Two fermions and an impurity in a one-dimensional trap

Two identical fermions A of mass 2 and an atom B of mass 3 move on a continuous line, each in a harmonic trap with ħ = ω = 1. Pairs repel by gδ(x − x′), with g(AB) = 5. E is the lowest level of odd parity of the internal motion, without the centre of mass's ½.

Bounds are rounded outwards (lower ones down, upper ones up). Gaps come from the printed numbers.

In mass-scaled coordinates this is a plane oscillator, where a pair of reduced mass μ makes a δ line of strength γ = g√μ: 5√(6/5) = 5.4772 for AB. Each ordering fills a wedge of angle φ, with cos²φ = 1 × (6/5)/2² = 3/10 (56.789°) for AAB and cos²φ = (6/5) × (6/5)/3² = 4/25 (66.422°) for ABA. Free levels are 2, 4, 4, 6, 6, 6, 8, 8, …, and hard cores on all three pairs give 1 + 180°/66.422° in ABA, so 2 ≤ E ≤ 3.710.

In the free state with (0, 1) quanta along and across AA, √π V = 2 × 5.4772 × 7/10 ≈ 7.668, so first order estimates 2 + 7.668/√π = 6.326, beyond even the hard-core value.

Weinstein weakens each line by letting it act on only n Hermite modes. With G their free resolvent, each negative eigenvalue of 1/γ + G(ε) is a level lifted above ε. Take ε = 3.28 and the mode x exp(−x²/2), which leaves 1.78 for the motion across. On one line G = Γ(−0.64)/2Γ(−0.14) = 0.24517. Between lines whose directions differ by θ, √π G = Σⱼ C(2j, j) 4⁻ʲ cos²ʲ⁻¹θ (cos²θ − 2j sin²θ)/(2j + 2 − ε):
AB and the other AB, θ = 180° − 66.422°: −√(4/25) × [−1/1.28 − (19/25)/0.72 − (24/125)/2.72 − (122/3125)/4.72 − 0.00735/6.72 + …], so the whole series gives G = 0.43261.
On the normalized difference of the AB modes, 1/γ + G = 0.18257 + 0.24517 − 0.43261 ≈ −0.0049. Of one free level under 3.28, none can stay, so E ≥ 3.28. At 3.33, 0.032 lifts zero of one, too few.

Rayleigh–Ritz with polynomials in each wedge's polar coordinates gives upper bounds. Gaps are relative to the shift from 2, about 1.37.
n | trial functions | lower | upper | gap | time
1 | hard cores | 3.28 | 3.71 | 31% | 20 ms
2 | 12 | 3.365 | 3.382 | 1.2% | 20 ms
4 | 40 | 3.37046 | 3.37104 | 0.042% | 30 ms
8 | 84 | 3.370948 | 3.371021 | 0.0053% | 40 ms
16 | 180 | 3.371009 | 3.371021 | 0.00088% | 60 ms
32 | 288 | 3.3710188 | 3.3710205 | 0.00012% | 0.12 s
So 3.3710188 ≤ E ≤ 3.3710205.

The same methods enclose the other low levels of this symmetry.
level | free | bounds (lower at n = 8) | all cores hard
second | 4 | [4.070709, 4.070713] | 1 + 180°/56.789° ≈ 4.170 in AAB
third | 4 | [5.30446, 5.30477] | 3 + 180°/66.422° ≈ 5.710 in ABA
fourth | 6 | [6.063009, 6.063025] | 3 + 180°/56.789° ≈ 6.170 in AAB
fifth | 6 | [7.078927, 7.078933] | 1 + 360°/56.789° ≈ 7.339 in AAB
sixth | 6 | [7.25025, 7.25109] | 5 + 180°/66.422° ≈ 7.710 in ABA

Scaling all couplings:
g(AB) | lower at n = 16 | upper
0.5 | 2.3697059 | 2.3697064
2.5 | 3.0869113 | 3.0869182
10 | 3.542476 | 3.542489
50 | 3.678686 | 3.678698